Zero-energy scattering off a soft barrier

(a) In three dimensions H = −∇² + V (ħ²/2m = 1), with V = 40 − 40r² for r < 1 and V = 0 beyond. The regular zero-energy solution with ℓ = 0 has the radial part 1 − a/r outside. Enclose a.
(b) The regular zero-energy solution with ℓ = 1 has the radial part r(1 − a/r³) outside. The rest is as in (a).

Bounds are rounded outwards (lower ones down, upper ones up). Gaps and percentages come from the rounded numbers as printed.

(a) Write that part as f. Then f + Kf = 1, where K takes each rⁿ in Vf to (n + 3 − rⁿ⁺²)/((n + 2)(n + 3)). K is positive for the product (f, g) = ∫Vfg r²dr, and a = (1, (1 + K)⁻¹1). The Born terms are mₖ = (1, Kᵏ1).

m₀ = (1, 1) = 40/3 − 8 = 16/3. As K ≥ 0, a ≤ 16/3 < 5.334.

K1 = 10 − 20r²/3 + 2r⁴, so m₁ = (1, K1) = 400/3 − 400/3 + 1040/21 − 80/9 = 2560/63. Schwinger's a ≥ 2(1, g) − (g, (1 + K)g) with constant g gives a ≥ m₀²/(m₀ + m₁) = (16/3)²/(2896/63) = 112/181 > 0.618.

m₂ = (K1, K1) = 4000/3 − 5600/3 + 11200/9 − 40000/81 + 3680/33 − 160/13 = 3665920/11583. The same step on m₀ − a = (1, K(1 + K)⁻¹1) gives a ≤ m₀ − m₁²/(m₁ + m₂) = 16/3 − (2560/63)²/(28956160/81081) < 0.710.

So 0.618 ≤ a ≤ 0.710, a gap of 14% of a itself. Numerically (uncertified) a ≈ 0.6702. On the same scale the lower bound misses it by 7.8%, and the upper bounds 5.334 and 0.710 by 696% and 5.9%. The partial sums of the Born series Σ(−1)ᵏmₖ are 5.33, −35.3 and 281, and it diverges, since its terms have begun to grow.

(b) Write that part as rf. Then f + Kf = 1, where K takes each rⁿ in Vf to ((n + 5)/3 − rⁿ⁺²)/((n + 2)(n + 5)). K is positive for the product (f, g) = (1/3)∫Vfg r⁴dr, and a = (1, (1 + K)⁻¹1).

m₀ = (1, 1) = 8/3 − 40/21 = 16/21. As K ≥ 0, a ≤ 16/21 < 0.7620.

K1 = 10/3 − 4r² + 10r⁴/7, so m₁ = (1, K1) = 80/9 − 880/63 + 1520/189 − 400/231 = 2560/2079. Schwinger's a ≥ 2(1, g) − (g, (1 + K)g) with constant g gives a ≥ m₀²/(m₀ + m₁) = (16/21)²/(592/297) = 528/1813 > 0.2912.

m₂ = (K1, K1) = 800/27 − 13600/189 + 43840/567 − 31040/693 + 8800/637 − 800/441 = 1249280/567567. The same step on m₀ − a = (1, K(1 + K)⁻¹1) gives a ≤ m₀ − m₁²/(m₁ + m₂) = 16/21 − (2560/2079)²/(1948160/567567) < 0.3202.

So 0.2912 ≤ a ≤ 0.3202, a gap of 9.3% of a itself. Numerically (uncertified) a ≈ 0.31225. On the same scale the lower bound misses it by 6.7%, and the upper bounds 0.7620 and 0.3202 by 144% and 2.5%. The partial sums of the Born series Σ(−1)ᵏmₖ are 0.762, −0.469 and 1.73, and it diverges, since its terms have begun to grow.